Effective mass along ∇z from the ground state's density, in an orthorhombic lattice with space group Pna2₁

In the infinite continuum, H = −∇² + (∇²√ρ)/√ρ has ground state √ρ, where

ρ = 1 − 0.4 C₁ − 0.35 C₂ − 0.35 C₃ + 0.5 C₄
C₁ = cos x cos y
C₂ = sin y sin z
C₃ = sin y cos z
C₄ = sin x cos y sin z

The coordinates are the phases of the reciprocal basis vectors, in which ∇² = ∂x² + 0.75∂y² + 1.25∂z². For small k along ∇z the lowest band is φ|k|². Bound φ = m/m*, which is also a mean-field condensate's superfluid fraction at this density.

Bounds are rounded outwards (lower ones down, upper ones up). Percentages come from the printed numbers.

For periodic u, the state √ρ exp(iκ(z + u)) has energy κ²J, where J = ⟨ρ|∇(z + u)|²⟩ is a mean over the cell. The best u is exact to order κ², so φ = min J/1.25. Subdividing the cell proves 0.23 ≤ ρ ≤ 1.77, so φ ≥ 0.23. By Cauchy–Schwarz, any conserved current also gives a lower bound. A uniform one gives φ ≥ 1/⟨1/ρ⟩ ≥ 0.84, and straight streamlines (Leggett) the mean of each line's harmonic mean, φ ≥ 0.89. At fixed z, ρ averages to 1, so no u(z) improves on φ ≤ 1.

Any u has a residual r = ∇·ρ∇(z + u), and correcting it would lower J by exactly ⟨r (−∇·ρ∇)⁻¹ r⟩. Replacing ρ there by its extremes puts the minimum between J − R/0.23 and J − R/1.77, where R = ⟨r (−∇²)⁻¹ r⟩. These 17 waves are needed, with −∇²f = tf:

wave | t | mean square
f₁ = sin y sin z | 2 | 1/4
f₂ = sin y cos z | 2 | 1/4
f₃ = sin x cos y cos z | 3 | 1/8
f₄ = cos 2y | 3 | 1/2
f₅ = sin x sin 2y | 4 | 1/4
f₆ = cos 2z | 5 | 1/2
f₇ = sin 2z | 5 | 1/2
f₈ = sin 2x cos z | 5.25 | 1/4
f₉ = cos x sin 2y sin z | 5.25 | 1/8
f₁₀ = cos x sin 2y cos z | 5.25 | 1/8
f₁₁ = cos 2y cos 2z | 8 | 1/4
f₁₂ = cos 2y sin 2z | 8 | 1/4
f₁₃ = sin 2x cos 2y cos z | 8.25 | 1/8
f₁₄ = cos 2x sin 2z | 9 | 1/4
f₁₅ = sin x sin 2y cos 2z | 9 | 1/8
f₁₆ = sin x sin 2y sin 2z | 9 | 1/8
f₁₇ = cos 2x cos 2y sin 2z | 12 | 1/8

∇z·∇C₁ = 0, ∇z·∇C₂ = 1.25 f₂, ∇z·∇C₃ = −1.25 f₁ and ∇z·∇C₄ = 1.25 f₃. So u = 0 has r = 0.4375 f₁ − 0.4375 f₂ + 0.625 f₃ and R = 0.4375²×(1/4)/2 + 0.4375²×(1/4)/2 + 0.625²×(1/8)/3 ≈ 0.06413, giving 0.776 ≤ φ ≤ 0.972, which gains nothing from below. Next vary u in f₁, f₂ and f₃.

−∇·(C₁∇f₁) = (11/8) f₉
−∇·(C₂∇f₁) = −(3/8) f₄ − (5/8) f₆ + f₁₁
−∇·(C₃∇f₁) = (5/8) f₇ − f₁₂
−∇·(C₄∇f₁) = (3/8) f₅ − f₁₅
−∇·(C₁∇f₂) = (11/8) f₁₀
−∇·(C₂∇f₂) = (5/8) f₇ − f₁₂
−∇·(C₃∇f₂) = −(3/8) f₄ + (5/8) f₆ − f₁₁
−∇·(C₄∇f₂) = f₁₆
−∇·(C₁∇f₃) = (13/16) f₈ + (19/16) f₁₃
−∇·(C₂∇f₃) = (5/4) f₁₆
−∇·(C₃∇f₃) = (5/8) f₅ + (5/4) f₁₅
−∇·(C₄∇f₃) = (5/16) f₇ + (1/2) f₁₂ − (9/16) f₁₄ − (3/4) f₁₇

With coefficients c₁, c₂ and c₃, J = 1.25 − 0.21875 c₁ + 0.21875 c₂ − 0.15625 c₃ + 0.5 c₁² + 0.5 c₂² + 0.375 c₃². Near its minimum, u = 0.22 f₁ − 0.22 f₂ + 0.21 f₃ has J ≈ 1.18588 and
r = −0.0025 f₁ + 0.0025 f₂ − 0.005 f₃ + 0.0046875 f₅ − 0.09625 f₆ − 0.0328125 f₇ + 0.06825 f₈ + 0.121 f₉ − 0.121 f₁₀ + 0.154 f₁₁ − 0.0525 f₁₂ + 0.09975 f₁₃ + 0.0590625 f₁₄ + 0.201875 f₁₅ + 0.201875 f₁₆ + 0.07875 f₁₇.
Then R ≈ 0.00423 (its largest parts being 22% from f₆, 18% from f₁₁ and 13% from f₁₆), so 0.933 ≤ φ ≤ 0.947. The best u has the symmetry of ∇z·∇ρ, and all such waves up to a cutoff give:

symmetrized waves in u | J/1.25 ≤ | φ ≥ | φ ≤ | width/(1 − φ) | time
6 with t ≤ 3 | 0.949 | 0.934 | 0.947 | 23% | 1 ms
15 with t ≤ 5.25 | 0.9471 | 0.9382 | 0.9460 | 14% | 1 ms
36 with t ≤ 9.75 | 0.9452 | 0.9436 | 0.9450 | 2.5% | 1 ms
86 with t ≤ 18 | 0.94477 | 0.94441 | 0.94473 | 0.58% | 3 ms
195 with t ≤ 32 | 0.944672 | 0.944641 | 0.944668 | 0.049% | 4 ms
435 with t ≤ 54 | 0.9446623 | 0.9446607 | 0.9446621 | 0.0025% | 12 ms

So 1.0585795 ≤ m*/m ≤ 1.0585812. Second order in ρ − 1 gives 1 − 0.06413/1.25, which is provably too high, by about 7.3% of 1 − φ. Along ∇x, φ lies in [0.9640, 0.9641], so that direction is lighter. Along ∇y, φ lies in [0.9484, 0.9485], so that direction is lighter.

Changing the modulation gives:

ρ | second order | certified φ
1 − 0.2 C₁ − 0.175 C₂ − 0.175 C₃ + 0.25 C₄ | 0.9872 | [0.9869, 0.9870]
1 − 0.35 C₂ − 0.35 C₃ + 0.5 C₄ | 0.9487 | [0.9458, 0.9459]
1 − 0.4 C₁ − 0.35 C₃ + 0.5 C₄ | 0.9678 | [0.9660, 0.9661]
1 − 0.4 C₁ − 0.35 C₂ + 0.5 C₄ | 0.9678 | [0.9658, 0.9659]
1 − 0.4 C₁ − 0.35 C₂ − 0.35 C₃ | 0.9617 | [0.9595, 0.9596]